Barta bounds for the 5dσ level of MgH¹²⁺ at R = 2.5

An electron in ℝ³ has H = −½Δ − 12/r_A − 1/r_B in atomic units, with A and B fixed 2.5 apart. With ξ = (r_A+r_B)/2.5 and η = (r_B−r_A)/2.5, 5dσ is f(ξ)g(η), where f has 2 nodes and g has 2 nodes. We enclose its energy E without any integral.

Bounds are rounded outwards (lower ones down, upper ones up). Gaps come from the printed bounds.

For E = −(8/25)p², 2r_Ar_B(H−E) acts on fg as the sum of
X = −(ξ²−1)∂² − 2ξ∂ + p²(ξ²−1) − 32.5ξ and Y = −(1−η²)∂² + 2η∂ + p²(1−η²) − 27.5η.
X's third eigenvalue α and Y's third β grow with p and cancel at 5dσ, so α + β ≥ 0 at some p proves E ≥ −(8/25)p². Barta's inequality, applied between the nodes, keeps them within the ranges of Xf/f and Yg/g for trial functions with the right numbers of nodes. These ratios have poles unless Xf and Yg vanish at the nodes.

From below, take p = 3.1675, t = (ξ−1)/(ξ+1) in [0,1), and f = (ξ+1)^(4.1303) e^(−3.1675ξ)h(t). Then Xf/f has the term (6.335×5.1303 − 32.5)ξ ≥ 0.0004505, and the rest is −30.2958 − 17.0594t − [t(1−t)²h″ + (1 − 6.4094t − 7.2606t²)h′]/h. Put h = (t−0.06959)(t−0.28641)exp(∫v dt) with v ≈ 0.3096 − 0.0514t, which makes Xf vanish at 0.06959 and 0.28641. That makes the rest
−12.7440 − 0.1487t + 0.4258t² − 0.2785t³ + 0.0371t⁴ − 0.0026t⁵,
whose turning and end values are −12.7440 at t = 0, −12.7590 at 0.22 and −12.7109 at 1. Adding the ξ term's 0.0004505, α ≥ −12.759.
Put g = (η−0.5904)(η−0.9284)exp(∫v dη) with v = ℓ + (η−0.5904)(η−0.9284)(0.2266), where ℓ ≈ 4.0387 − 0.2944η has the least degree that makes Yg vanish at 0.5904 and 0.9284. Then Yg/g = 10.0331 − 27.5η − 10.0331η² − (1−η²)(16.6914 − 4.8637η + 2.2944η² − 0.2894η³ + 0.0513η⁴) + 2η(4.1629 − 0.6386η + 0.2266η²) − (−19.4213 − 14.3541η + 1.8661η² − 0.9064η³), the last bracket coming from differentiating the factor (η−0.5904)(η−0.9284). That is
12.7629 + 0.0437η + 1.2207η² − 3.2146η³ + 2.2431η⁴ − 0.2894η⁵ + 0.0513η⁶,
whose turning and end values are 19.7384 at η = −1, 12.7625 at −0.02, 12.8247 at 0.41, 12.7693 at 0.83 and 12.8177 at 1. So β ≥ 12.762, α + β ≥ 0.003, and E ≥ −(8/25)(3.1675)² ≥ −3.2106. Here and below, coefficients are shown rounded, but each step and value uses the exact ones.

From above, take p = 3.11, and f = (ξ+1)^(4.225) e^(−3.11ξ)h(t). Then Xf/f has the term (6.22×5.225 − 32.5)ξ ≤ −0.0005, and the rest is −30.505 − 17.851t − [t(1−t)²h″ + (1 − 5.99t − 7.45t²)h′]/h. Put h = (t−0.0731)(t−0.2951)exp(∫v dt) with v ≈ 0.353 − 0.093t, which makes Xf vanish at 0.0731 and 0.2951. That makes the rest
−13.789 + 0.042t + 0.109t² − 0.494t³ + 0.083t⁴ − 0.009t⁵,
whose turning and end values are −13.789 at t = 0, −13.779 at 0.27 and −14.056 at 1. Adding the ξ term's −0.0005, α ≤ −13.77.
Put g = (η−0.589)(η−0.929)exp(∫v dη) with v = ℓ + (η−0.589)(η−0.929)(1.456), where ℓ ≈ 3.845 − 0.003η has the least degree that makes Yg vanish at 0.589 and 0.929. Then Yg/g = 9.672 − 27.5η − 9.672η² − (1−η²)(19.333 − 17.639η + 18.417η² − 6.446η³ + 2.120η⁴) + 2η(4.642 − 2.214η + 1.456η²) − (−22.100 − 9.546η + 4.434η² − 5.824η³)
= 12.439 + 8.968η − 17.618η² − 2.457η³ + 16.297η⁴ − 6.446η⁵ + 2.120η⁶,
whose turning and end values are 13.172 at η = −1, 3.597 at −0.68, 13.606 at 0.27, 12.197 at 0.79 and 13.303 at 1. So β ≤ 13.61, α + β ≤ −0.16, and E ≤ −(8/25)(3.11)² ≤ −3.09.

At p = 3.1675, α's floor −12.759 becomes −16.93 with the node 0.06959 at 0.05959, −79.26 with the node 0.06959 at 0.07959, −54.09 with the node 0.28641 at 0.27641 and −14.69 with the node 0.28641 at 0.29641. At p = 3.1675, β's floor 12.762 becomes 6.15 with the node 0.5904 at 0.5404, −37.80 with the node 0.5904 at 0.6404, −242.16 with the node 0.9284 at 0.8784, −1504.85 with the node 0.9284 at 0.9784 and 12.52 without the coefficient 0.2266. Without (ξ+1)^(4.1303), Xf/f would fall like −26.165ξ and give no bound.

Tuning p, the nodes and the polynomials in the two exponents, of the listed degrees in t and η, gives these bounds on E. It starts from a fit to the finite-difference results below. The slack is how far the floors lie under α and β at the true p.
degrees | lower | upper | gap/(−E) | slack under α, β | time
2, 2 | −3.23 | −2.88 | 11% | 0.006, 0.2 | 0.2 s
2, 3 | −3.210 | −3.122 | 2.7% | 0.006, 0.06 | 0.2 s
3, 4 | −3.206 | −3.180 | 0.81% | 5×10⁻⁵, 0.02 | 0.2 s
3, 5 | −3.2043 | −3.1956 | 0.27% | 5×10⁻⁵, 0.008 | 0.2 s
4, 6 | −3.2039 | −3.2008 | 0.097% | 7×10⁻⁶, 0.004 | 0.2 s
5, 8 | −3.20361 | −3.20307 | 0.017% | <10⁻⁶, 0.001 | 0.4 s
6, 10 | −3.20355 | −3.20342 | 0.0041% | <10⁻⁶, 0.0004 | 0.5 s

Finite differences, uncertified, give E ≈ −3.20351 and α = −β ≈ −12.81, with f vanishing at t ≈ 0.070 and 0.287 and g vanishing at η ≈ 0.591 and 0.928.